Forces and potentials from energy bounds for ¹A₁g, ³Eu and ¹Eu in He₄H⁷⁺ (centred square, R = 0.8 bohr)

Two electrons move in the continuum around fixed nuclei: He(1), He(2), He(3) and He(4) go round a square, at a distance R from H at its centre, where R = 0.8. In atomic units Ĥ = h₁ + h₂ + 1/r₁₂, with h = −∇²/2 − 1/r_H − 2/r_He(1) − 2/r_He(2) − 2/r_He(3) − 2/r_He(4). Energies omit the nuclear repulsion, 4·2/0.8 + 4·4/1.1314 + 2·4/1.6 ≈ 29.142. The point group is D4h, with H at (0, 0, 0) and He(1) at (0.80, 0, 0) and the others placed by symmetry. In each of the sectors ¹A₁g (totally symmetric), ³Eu (transforming like x) and ¹Eu, the levels are E₀ ≤ E₁ ≤ …, with each multiplet counted once. What does an enclosure of E₀ prove about the exact state?

Bounds are rounded outwards (lower ones and ρ down, upper ones up), and the factor 2λ + 2c − s is rounded up. Relative widths come from the printed numbers.

Certified lower bounds on the levels of h include −9.585 (1a₁g), −7.361 (1eu), −5.595 (1b₁g), −4.847 (2a₁g) and −3.497 (2eu). Their sums bound the levels of Ĥ, as the repulsion is positive. Bazley's projection, 1/r₁₂ ≥ (Q r₁₂ Q)⁻¹ with Q spanned by the pairs of 37 orbitals, restores part of it:

sector | some low configurations without repulsion | Bazley's E₀ ≥ | Bazley's E₁ ≥
¹A₁g | (1a₁g)² −19.170, (1eu)² −14.722, 1a₁g 2a₁g −14.432 | −17.971 | −13.721
³Eu | 1a₁g 1eu −16.946, 1a₁g 2eu −13.082, 1eu 1b₁g −12.956 | −16.116 | −12.522
¹Eu | 1a₁g 1eu −16.946, 1a₁g 2eu −13.082, 1eu 1b₁g −12.956 | −15.734 | −12.495

A normalized ψ of K correlated Gaussians has λ = ⟨Ĥ⟩ and r = (Ĥ − λ)ψ. Even with half its kinetic energy, h is certified to stay above −11.6. So with T the electrons' kinetic energy and any s > 0, Ĥ + c ≥ (T + s)/2 for c = 23.2 + s/2. Given ρ ≤ E₁ and μ ≥ ⟨r|(Ĥ + c)⁻¹|r⟩, the weighted Temple inequality bounds λ − E₀ by ε = μ(ρ + c)/(ρ − λ). Where Bazley's bound on E₀ is closer, ε is the distance to that. The part χ of ψ orthogonal to the exact state lies above ρ and has ⟨χ|Ĥ − E₀|χ⟩ ≤ ε, so ‖χ‖² ≤ b = ε/(ρ − λ) and ⟨χ|T|χ⟩ ≤ τ = 2ε + (2λ + 2c − s)b. By hydrogen's inequality ⟨χ|1/r|χ⟩ ≤ ‖χ‖‖∇χ‖, its 1/r₁₂ is at most √(bτ), and its Σ1/r over both electrons twice that. For an operator A ≥ 0, √⟨A⟩ obeys the triangle inequality, so the exact mean lies between the two values (√⟨ψ|A|ψ⟩ ± √⟨χ|A|χ⟩)², once the larger is divided by 1 − b. Each step is rounded outwards, with μ covering the rounding of λ, and each ± has one more unit in its last digit for the rounding of the root before it. Each Σ1/r is averaged over equivalent centres.

¹A₁g has ρ = −13.721, s = 5 and c = 25.7. Some smaller bases give:

K | λ | μ | ε | b | τ | √(T in ψ) ± √τ | exact T
16 | −17.9141 | 0.00528 | 0.0151 | 0.00361 | 0.0684 | 2.165 ± 0.263 | [3.6, 6.0]
32 | −17.91597 | 0.000922 | 0.00264 | 0.000630 | 0.0120 | 2.166 ± 0.111 | [4.22, 5.19]
64 | −17.916292 | 8.15×10⁻⁵ | 0.000233 | 5.56×10⁻⁵ | 0.00106 | 2.1658 ± 0.0327 | [4.55, 4.84]

At K = 128 (110 s), λ = −17.9163177 and μ = 8.37×10⁻⁶. Rounding up, ε = 0.0000239, b = 0.0000239/4.1953177 = 5.70×10⁻⁶, τ = 2·0.0000239 + 10.57·5.70×10⁻⁶ = 0.000109 and √(bτ) = 2.50×10⁻⁵.

A | mean in ψ | its root ± √(bound in χ) | exact mean | relative width
T | 4.69082 | 2.1658 ± 0.0106 | [4.644, 4.737] | 2.0%
1/r₁₂ | 1.176448 | 1.08464 ± 0.00501 | [1.165, 1.188] | 2.0%
Σ1/r_H | 3.619589 | 1.90252 ± 0.00709 | [3.592, 3.647] | 1.5%
Σ1/r_He(1) | 2.520500 | 1.58761 ± 0.00709 | [2.498, 2.544] | 1.8%

³Eu has ρ = −12.522, s = 5 and c = 25.7. Some smaller bases give:

K | λ | μ | ε | b | τ | √(T in ψ) ± √τ | exact T
16 | −16.0977 | 0.0133 | 0.0183 | 0.00512 | 0.110 | 2.477 ± 0.333 | [4.5, 8.0]
32 | −16.10242 | 0.00234 | 0.00862 | 0.00241 | 0.0515 | 2.478 ± 0.228 | [5.0, 7.4]
64 | −16.10324 | 0.000302 | 0.00112 | 0.000313 | 0.00669 | 2.4782 ± 0.0819 | [5.74, 6.56]

At K = 128 (51 s), λ = −16.103345 and μ = 3.66×10⁻⁵. Rounding up, ε = 0.000135, b = 0.000135/3.581345 = 3.77×10⁻⁵, τ = 2·0.000135 + 14.20·3.77×10⁻⁵ = 0.000806 and √(bτ) = 0.000175.

A | mean in ψ | its root ± √(bound in χ) | exact mean | relative width
T | 6.14176 | 2.4783 ± 0.0285 | [6.00, 6.29] | 4.7%
1/r₁₂ | 0.82196 | 0.9066 ± 0.0134 | [0.797, 0.847] | 6.1%
Σ1/r_H | 3.04314 | 1.7445 ± 0.0189 | [2.97, 3.11] | 4.6%
Σ1/r_He(1) | 2.50299 | 1.5821 ± 0.0189 | [2.44, 2.57] | 5.2%

¹Eu has ρ = −12.495, s = 5 and c = 25.7. Some smaller bases give:

K | λ | μ | ε | b | τ | √(T in ψ) ± √τ | exact T
16 | −15.6483 | 0.0192 | 0.0805 | 0.0256 | 0.548 | 2.439 ± 0.742 | [2.8, 10.4]
32 | −15.6550 | 0.00345 | 0.0145 | 0.00459 | 0.0983 | 2.440 ± 0.315 | [4.5, 7.7]
64 | −15.65631 | 0.000476 | 0.00199 | 0.000630 | 0.0135 | 2.441 ± 0.118 | [5.3, 6.6]

At K = 128 (46 s), λ = −15.656484 and μ = 5.61×10⁻⁵. Rounding up, ε = 0.000235, b = 0.000235/3.161484 = 7.44×10⁻⁵, τ = 2·0.000235 + 15.09·7.44×10⁻⁵ = 0.00160 and √(bτ) = 0.000346.

A | mean in ψ | its root ± √(bound in χ) | exact mean | relative width
T | 5.95793 | 2.4409 ± 0.0401 | [5.76, 6.16] | 6.7%
1/r₁₂ | 1.20273 | 1.0967 ± 0.0188 | [1.161, 1.245] | 7.0%
Σ1/r_H | 3.05992 | 1.7493 ± 0.0265 | [2.96, 3.16] | 6.5%
Σ1/r_He(1) | 2.46965 | 1.5715 ± 0.0265 | [2.38, 2.56] | 7.3%

The total energy E is E₀ ∈ [λ − ε, λ] plus the centres' own [29.1421, 29.1422]. The virial theorem gives the force on a uniform stretch, −R dE/dR = E + ⟨T⟩:

state | E | E + ⟨T⟩ | dE/dR | the frame tends to
¹A₁g | [11.2257, 11.2259] | [15.8697, 15.9629] | [−19.96, −19.83] | expand
³Eu | [13.0386, 13.0389] | [19.0386, 19.3289] | [−24.17, −23.79] | expand
¹Eu | [13.4853, 13.4858] | [19.2453, 19.6458] | [−24.56, −24.05] | expand

The exact means are ordered (with overlapping ones in braces) as follows.
T: ¹A₁g < {¹Eu, ³Eu}
1/r₁₂: ³Eu < {¹Eu, ¹A₁g}
Σ1/r_H: {¹Eu, ³Eu} < ¹A₁g
Σ1/r_He(1): {¹Eu, ³Eu, ¹A₁g}